A moment bootstrap for the t–J–V model on the decorated honeycomb lattice at n = 4/5

Spin-½ electrons move on an infinite two-dimensional lattice with sites A, B, C, D and E in each cell, and the operators c are projected so that no site is doubly occupied. Each cell's bonds, with the far end's cell offset in brackets, are A–C, B–C, B–D, B–E, D–A(1,0), E–A(0,1). Coordination numbers are 3 for A and B, and 2 for C, D and E.

  H = Σ_bonds [−t T_ij + V n_i n_j + J(S_i·S_j − (1/4) n_i n_j)],

with T_ij = Σ_σ (c†_iσ c_jσ + h.c.), n_i = n_i↑ + n_i↓ and S_i the spin at i. Here t = 1, V = 2 and J = 0.4. There are n = 4/5 electrons per site, or 4 per cell, and e is the ground-state energy per site. Which families of operators raise the lower bound on e most?

Bounds on e are rounded outwards (lower ones down, upper ones up). Gaps and percentages come from the rounded bounds.

For any operators O_a, the matrix ⟨O_a† O_b⟩ is positive semidefinite. The expectation values (moments) of a ground state averaged over the symmetries of H obey this. So the least energy of all symmetric moments that do, and that have the given density, is a lower bound, which a sum of squares certifies. Sites are named by position, so B10 is site B of cell (1,0). The equations of motion
  [c↑(A11), H] = −[c↑(D01) + c↑(E10) + c↑(C11)] + 1.9 [n(D01) + n(E10) + n(C11)] c↑(A11) + 0.2([S(D01) + S(E10) + S(C11)]·σ c(A11))↑ + 0.5 n(A11) [c↑(D01) + c↑(E10) + c↑(C11)] − (S(A11)·σ [c(D01) + c(E10) + c(C11)])↑,
  [c↑(C00), H] = −[c↑(A00) + c↑(B00)] + 1.9 [n(A00) + n(B00)] c↑(C00) + 0.2([S(A00) + S(B00)]·σ c(C00))↑ + 0.5 n(C00) [c↑(A00) + c↑(B00)] − (S(C00)·σ [c(A00) + c(B00)])↑
suggest which O to try, with σ the Pauli matrices.

Positive density matrices on single bonds, kept throughout, give e ≥ 0.6046. At that optimum the amplitudes g = ⟨c†_i↑ c_j↑⟩ around site A have Σg² = 3 × 0.097² ≈ 0.028, within Pauli's limit ⟨n↑⟩(1 − ⟨n↑⟩) = 0.336 × 0.664 ≈ 0.223. Operators are taken from windows: those of radius 0 to 8, counted in bonds, around the site C00 hold 1, 3, 7, 11, …, 51 and 69 sites. Taking as O every c_i and c†_i in the largest window gains nothing at this precision. That optimum has Σg² = 3 × 0.097² ≈ 0.028. The site is empty, spin up or spin down with probabilities 0.328, 0.336 and 0.336, and Cauchy–Schwarz limits Σg² to 0.328 × 0.336 ≈ 0.110.

Upper bounds come from trial states. Uncorrelated sites, filled at random, have energy 1.4592. A Fermi sea with one fixed spin direction on each site (a net spin of 0.20 per site, densities that differ by up to 0.77 on equivalent sites) gives e ≤ 0.8897. Separate strips holding 17/18 of the bonds, in matrix-product states of bond dimension 120, give e ≤ 0.8040. A gap is the distance from a lower bound to 0.8040, relative to the energy 1.4592 − 0.8040 = 0.6552 gained over the uncorrelated sites.

Each round now tries every remaining family and keeps the best. One-site operators fill the window of radius 5, and the others that of radius 4, which has 18 bonds. Here a pair i, j is a bond; a triple i, j, k is any three connected sites; l is two bonds from i; ñ_i = n_i − 2/3. Adjoints and all spin components are included. The 5-site ρ is the density matrix of the sites A00 B00 C00 D00 E00. A ground state also has ⟨[H, O]⟩ = 0, which is tried for number-conserving O of low degree whose equation needs no new moments. Each entry is the rise of the rounded lower bound, in percent of the distance 0.1994 from 0.6046 to the upper bound, and 0 stands for anything under 0.05.
family | new moments at first | round 1 | round 2 | round 3 | round 4 | round 5
{n_i, S_i, c†_i c_j} | 208 | 17.4 | 12.7 | kept | kept | kept
c_i c_j | 42 | 0 | 0 | 0 | 0 | 0
ñ_i c_j | 201 | 0 | 0 | 0 | 0 | 0
S_i c_j | 268 | 55.7 | 4.9 | 0.1 | 0.1 | 0.1
S_i S_j | 61 | 22.7 | 0 | 0.2 | 0.1 | 0.2
ñ_i ñ_j c_k | 553 | 0 | 3.5 | 0 | 0 | 0
c_i c_l | 73 | 0 | 0 | 0 | 0 | 0
ñ_i c_l | 297 | 0 | 0 | 0 | 0 | 0
S_i c_l | 411 | 0 | 0.1 | 0 | 0 | 0
S_i S_l | 103 | 0 | 0 | 1.5 | kept | kept
5-site ρ | 292 | 58.5 | kept | kept | kept | kept
⟨[H, O]⟩ = 0 | 0 | no equations | 0.2 | 0.5 | 0.7 | kept
Once 5-site ρ is in, the gain from ñ_i ñ_j c_k grows from 0% to 3.5%. Once {n_i, S_i, c†_i c_j} is in, the gain from S_i S_l grows from 0% to 1.5%. Most of what S_i c_j offered in round 1 is also supplied by 5-site ρ. Most of what S_i S_j offered in round 1 is also supplied by 5-site ρ.

In the ladder each row adds to those above it. The last columns are some uncertified means at one optimum. Sums and limits use their unrounded values.
added | moments | largest matrix | seconds for this solve alone | lower bound | gap | T_ij | S_i·S_j | n_i n_j | Σg² | its Cauchy–Schwarz limit
bonds only | 5 | 2 | <0.1 | 0.6046 | 30% | 0.388 | −0.418 | 0.557 | 0.028 | 0.110
c_i | 78 | 69 | <0.1 | 0.6046 | 30% | 0.388 | −0.418 | 0.557 | 0.028 | 0.110
5-site ρ | 370 | 69 | 0.3 | 0.7212 | 13% | 0.368 | −0.208 | 0.554 | 0.025 | 0.112
{n_i, S_i, c†_i c_j} | 556 | 69 | 0.5 | 0.7466 | 8.8% | 0.340 | −0.224 | 0.554 | 0.022 | 0.113
S_i S_l | 759 | 87 | 0.9 | 0.7495 | 8.3% | 0.337 | −0.222 | 0.553 | 0.021 | 0.113
⟨[H, O]⟩ = 0 | 759 | 87 | 0.8 | 0.7508 | 8.1% | 0.339 | −0.223 | 0.555 | 0.022 | 0.113
S_i S_j | 998 | 105 | 1 | 0.7511 | 8.1% | 0.339 | −0.223 | 0.555 | 0.022 | 0.113
A spin with three neighbours has Σ_j S_i·S_j ≥ −1.25. In the row 'c_i', site A holds a spin with probability 0.672, which allows −0.840, yet the sum is −1.254. The later rows respect this to 0.01 at that site.

From the bound 0.7511 after round 5, leaving out {n_i, S_i, c†_i c_j} costs 0.0295; 5-site ρ costs 0.0250; S_i S_l costs 0.0030; ⟨[H, O]⟩ = 0 costs 0.0015; S_i S_j costs 0.0003; c_i costs next to nothing.

The gap 0.0529 of the best bound splits among the terms of H by the difference of their uncertified means:
term | coefficient per site | mean in the bound | in the best trial state | part of the gap
T_ij | −1.2 | 0.3388 | 0.3002 | 0.046
S_i·S_j | 0.48 | −0.2227 | −0.1870 | 0.017
n_i n_j | 2.28 | 0.5546 | 0.5500 | −0.010

Result: 0.7511 ≤ e ≤ 0.8040, a gap of 8.1%. The best mean-field energy found, 0.8897, is too high by 0.0857 to 0.1386.